The first electron miniband of an InGaAs-based superlattice with six layers in 23.8 nm

At zero in-plane momentum, an electron's envelope u(z) has H = −(d/dz) p (d/dz) + V, with p = (38.1/m) meV nm² for a relative mass m. These model layers repeat without end:

layer | material | d (nm) | V (meV) | m
1 | In0.52Al0.48As | 2 | 520 | 0.075
2 | In0.53Ga0.47As | 8 | 0 | 0.043
3 | InP | 2 | 240 | 0.08
4 | In0.52Al0.48As | 0.8 | 520 | 0.075
5 | In0.53Ga0.47As | 8 | 0 | 0.043
6 | InP | 3 | 240 | 0.08

Enclose miniband 1 for all Bloch vectors, in meV.

All bounds are rounded outwards (lower ones down, upper ones up). Widths, gaps and percentages come from the printed bounds.

A free (Neumann) cut lets u jump, so it can only lower the levels. A hard (Dirichlet) one forces u = 0, and can only raise them. Neither leaves any dependence on the Bloch vector. Cutting all six interfaces leaves boxes with levels V + p(jπ/d)², from j = 0 if free and j = 1 if hard. Here p ≈ 508, 886, 476.3, 508, 886, 476.3 and pπ²/d² ≈ 1253, 137, 1175, 7834, 137, 522. Rounded outwards, the free levels start 0, 0 and the hard ones 137, 137.

Cutting through the middles of layers 1 and 4 leaves two wells.

between layers | lowest free levels ≥ | lowest hard levels ≤
1 and 4 | 52.9 | 64.4, 265.7
4 and 1 | 42.7, 198.5 | 70.0

Sorted, these put miniband 1 in [42.7, 64.4] and miniband 2 above 52.9, which doesn't separate them.

Each level is certified by a count. A layer's solution with end values u and w gives ⟨H − E⟩ = a(u² + w²) − 2buw, where q = √(|E − V|/p), a = pq cot qd and b = pq/sin qd (hyperbolic if E < V). Adding these forms gives an exact Schur complement, a cyclic matrix in which neighbouring interfaces couple by −b (the last by +b if u is antiperiodic). So the levels below E number Σ ⌊qd/π⌋, over layers with E > V, plus that matrix's negative pivots (Wittrick–Williams).

By Floquet theory the bottom of miniband 1 is the first periodic level. At E = 52.6, with p and q unrounded in the later columns:

layer | E − V | q | qd | a | b
1 | −467.4 | 0.9592 | 1.918 | 508.75 | 146.26
2 | 52.6 | 0.2436 | 1.949 | −85.83 | 232.32
3 | −187.4 | 0.6273 | 1.255 | 351.65 | 185.49
4 | −467.4 | 0.9592 | 0.767 | 755.01 | 576.71
5 | 52.6 | 0.2436 | 1.949 | −85.83 | 232.32
6 | −187.4 | 0.6273 | 1.882 | 312.94 | 93.16

From the interface before layer 1, the diagonal is 821.69, 422.92, 265.82, 1106.66, 669.18, 227.11 and the corner entry −93.16. These rounded entries have pivots 822, 397, 130, 842, 274, 1.5, of the same signs as the exact ones, so the count is 0 + 0 = 0 and the bottom is above 52.6.

The top of miniband 1 is the first antiperiodic level. At E = 53.9:

layer | E − V | q | qd | a | b
1 | −466.1 | 0.9579 | 1.916 | 508.16 | 146.46
2 | 53.9 | 0.2466 | 1.973 | −93.00 | 237.50
3 | −186.1 | 0.6251 | 1.250 | 350.93 | 185.80
4 | −466.1 | 0.9579 | 0.766 | 754.68 | 576.86
5 | 53.9 | 0.2466 | 1.973 | −93.00 | 237.50
6 | −186.1 | 0.6251 | 1.875 | 312.04 | 93.48

From the interface before layer 1, the diagonal is 820.20, 415.16, 257.93, 1105.61, 661.68, 219.04 and the corner entry 93.48. These rounded entries have pivots 820, 389, 113, 800, 246, −0.41, of the same signs as the exact ones, so the count is 0 + 1 = 1 and the top is below 53.9.

Bisecting on the same count gives the levels for each choice of cut:

cut at | bottom ≥ | top ≤ | excess over the last row's width | time
every interface | 0 | 137 | 1.1×10⁴% | –
every barrier | 42.7 | 64.4 | 1636% | 0.2 s
middle of layer 1 only | 51.15 | 54.48 | 166% | 94 ms on average
middle of layer 2 only | 48.12 | 56.52 | 572% | –
middle of layer 3 only | 47.8 | 58.5 | 756% | –
middle of layer 4 only | 42.8 | 59.8 | 1260% | –
middle of layer 5 only | 50.80 | 58.27 | 498% | –
middle of layer 6 only | 49.52 | 55.46 | 375% | –
no cut | 52.64 | 53.89 | – | 77 ms

The free cut in layer 4 loses about 9.8 at the bottom. Adding γu² just after it and subtracting γu² just before it changes nothing in the uncut crystal, but makes the bound 49.33 at γ = 120, 52.64 at γ = 230 and −56.75 at γ = 460 meV nm. These γ are chosen from the uncut crystal's edge state, as about half, once and twice its p(du/dz)/u ≈ 230 there.

With no cut, the bottom is also at most 52.65 and the top at least 53.88, so the width lies in [1.23, 1.25]. Miniband 2 starts in [61.20, 61.21], so the gap above lies in [7.31, 7.33].